Lowest level of a polyomino of 14 squares with free and repulsive walls

· A B C ·
· · D E F
· G H I J
K L M N ·

In the union of these 14 unit squares, a particle has the energy ∫|∇ψ|² + ∮αψ², so that ∂ψ/∂n + αψ = 0 on the boundary. Here α = 2 along the top of K and the left of G; and α = 0 (free, or Neumann) on every other wall. Bound the lowest eigenvalue λ, in the continuum. Then bound the probabilities of some well-occupied squares.

Bounds, including those on probabilities, are rounded outwards (lower ones down, upper ones up). Gaps and the probabilities' ranges come from the printed bounds.

A constant ψ gives λ ≤ (2×2)/14 = 2/7. Along a straight run of squares, the energy per unit probability is at least the lowest level of an interval with the same length and end coefficients.

direction | runs | length | α at the ends | level ≥
along x | ABC, DEF | 3 | 0, 0 | 0
along x | GHIJ | 4 | 0, 2 | 0.1221
along x | KLMN | 4 | 0, 0 | 0
along y | A | 1 | 0, 0 | 0
along y | BDHM, CEIN | 4 | 0, 0 | 0
along y | FJ, GL | 2 | 0, 0 | 0
along y | K | 1 | 0, 2 | 1.1596

No square's two runs are cheaper than A's, so slicing gives only λ ≥ 0.

From above, try a piecewise bilinear ψ with these corner values:

 · 20 20 19 19  ·
 · 20 19 18 19 19
 ·  4 13 17 18 19
 2  4 11 15 17 18
 4  6 10 14 15  ·

Summed over A to N, ∫|∇ψ|² = (4 + 12 + 4 + 112 + 12 + 4 + 394 + 120 + 28 + 12 + 48 + 192 + 102 + 28)/6 = 536/3 and ∫ψ² = (14044 + 13002 + 12658 + 10150 + 11670 + 12658 + 2500 + 7116 + 10114 + 11670 + 600 + 2256 + 5676 + 8386)/36 = 30625/9. The integral of ψ² is 76/3 where α = 2. So λ ≤ 2064/30625 ≤ 0.06740.

Hersch's method gives each shared edge its own number p, and adds p∫ψ² over that edge to the energy on one side and −p∫ψ² on the other, which changes nothing in total. Each square then separates into intervals with these Robin coefficients at their ends (α at walls), and λ is at least the lowest square's level. The table gives each interval's two coefficients and its ground state, with rounded constants and coordinates measured within the square, and adds up the exact levels, each rounded down.

square | x ends: ground state | y ends: ground state | level ≥
A | (0, 0.061): cos(0.244x) | (0, 0): 1 | 0.0597
B | (−0.061, 0.006): cosh(0.237(1−x) + 0.025) | (0.121, 0): cos(0.341(1−y)) | −0.0564 + 0.1162 = 0.0598
C | (−0.006, 0): cosh(0.0775(1−x)) | (0.067, 0): cos(0.256(1−y)) | −0.0061 + 0.0655 = 0.0594
D | (0, −0.071): cosh(0.270x) | (0.297, −0.121): cos(0.364y − 0.68) | −0.0728 + 0.1322 = 0.0594
E | (0.071, −0.022): cos(0.216x − 0.32) | (0.086, −0.067): cos(0.115y − 0.64) | 0.0466 + 0.0131 = 0.0597
F | (0.022, 0): cos(0.148(1−x)) | (0.038, 0): cos(0.194(1−y)) | 0.0218 + 0.0375 = 0.0593
G | (2, −0.608): sin(0.346x + 0.17) | (−0.059, 0): cosh(0.245(1−y)) | 0.1199 − 0.0602 = 0.0597
H | (0.608, −0.145): cos(0.569x − 0.82) | (0.075, −0.297): cosh(0.513y + 0.15) | 0.3237 − 0.2635 = 0.0602
I | (0.145, −0.102): cos(0.167x − 0.72) | (0.129, −0.086): cos(0.177y − 0.63) | 0.0278 + 0.0314 = 0.0592
J | (0.102, 0): cos(0.314(1−x)) | (0, −0.038): cosh(0.196y) | 0.0986 − 0.0385 = 0.0601
K | (0, −0.819): cosh(1.05x) | (0, 2): cos(1.08y) | −1.0992 + 1.1596 = 0.0604
L | (0.819, −0.449): sin(0.0449x + 0.055) | (0, 0.059): cos(0.241y) | 0.0020 + 0.0578 = 0.0598
M | (0.449, −0.208): cos(0.370x − 0.88) | (0, −0.075): cosh(0.277y) | 0.1365 − 0.0770 = 0.0595
N | (0.208, 0): cos(0.441(1−x)) | (0, −0.129): cosh(0.367y) | 0.1943 − 0.1348 = 0.0595

Hence λ ≥ 0.0592, set by I. Subdividing tightens this. Each row below uses the optimal p on its grid for the lower bound, and Rayleigh–Ritz with piecewise biquadratic functions for the upper one. Graded parts grow as 1:3:5:… from both ends.

parts per side | numbers p | functions | lower | upper | gap/upper | time
1 | 18 | 77 | 0.0597 | 0.0630 | 5.2% | 7 ms
2 equal | 92 | 265 | 0.0613 | 0.0627 | 2.2% | 10 ms
4 graded | 408 | 977 | 0.06211 | 0.06250 | 0.62% | 40 ms
8 graded | 1712 | 3745 | 0.06237 | 0.06248 | 0.18% | 0.1 s
16 graded | 7008 | 14657 | 0.062441 | 0.062468 | 0.043% | 0.6 s

Add a potential ±v where the ground state has probability P. As a trial state it gives λ(±v) ≤ λ ± vP, so with λ ≤ 0.062468, Hersch's lower bounds on λ(+v) and λ(−v) confine P.

place | v | λ(+v) ≥ | λ(−v) ≥ | proved range of P | best trial state
A | 0.02 | 0.064703 | 0.060044 | 11.1% to 12.2% | 11.6%
B | 0.02 | 0.064571 | 0.060239 | 10.5% to 11.2% | 10.8%
C | 0.02 | 0.064554 | 0.060255 | 10.4% to 11.1% | 10.7%
F | 0.02 | 0.064435 | 0.060372 | 9.8% to 10.5% | 10.2%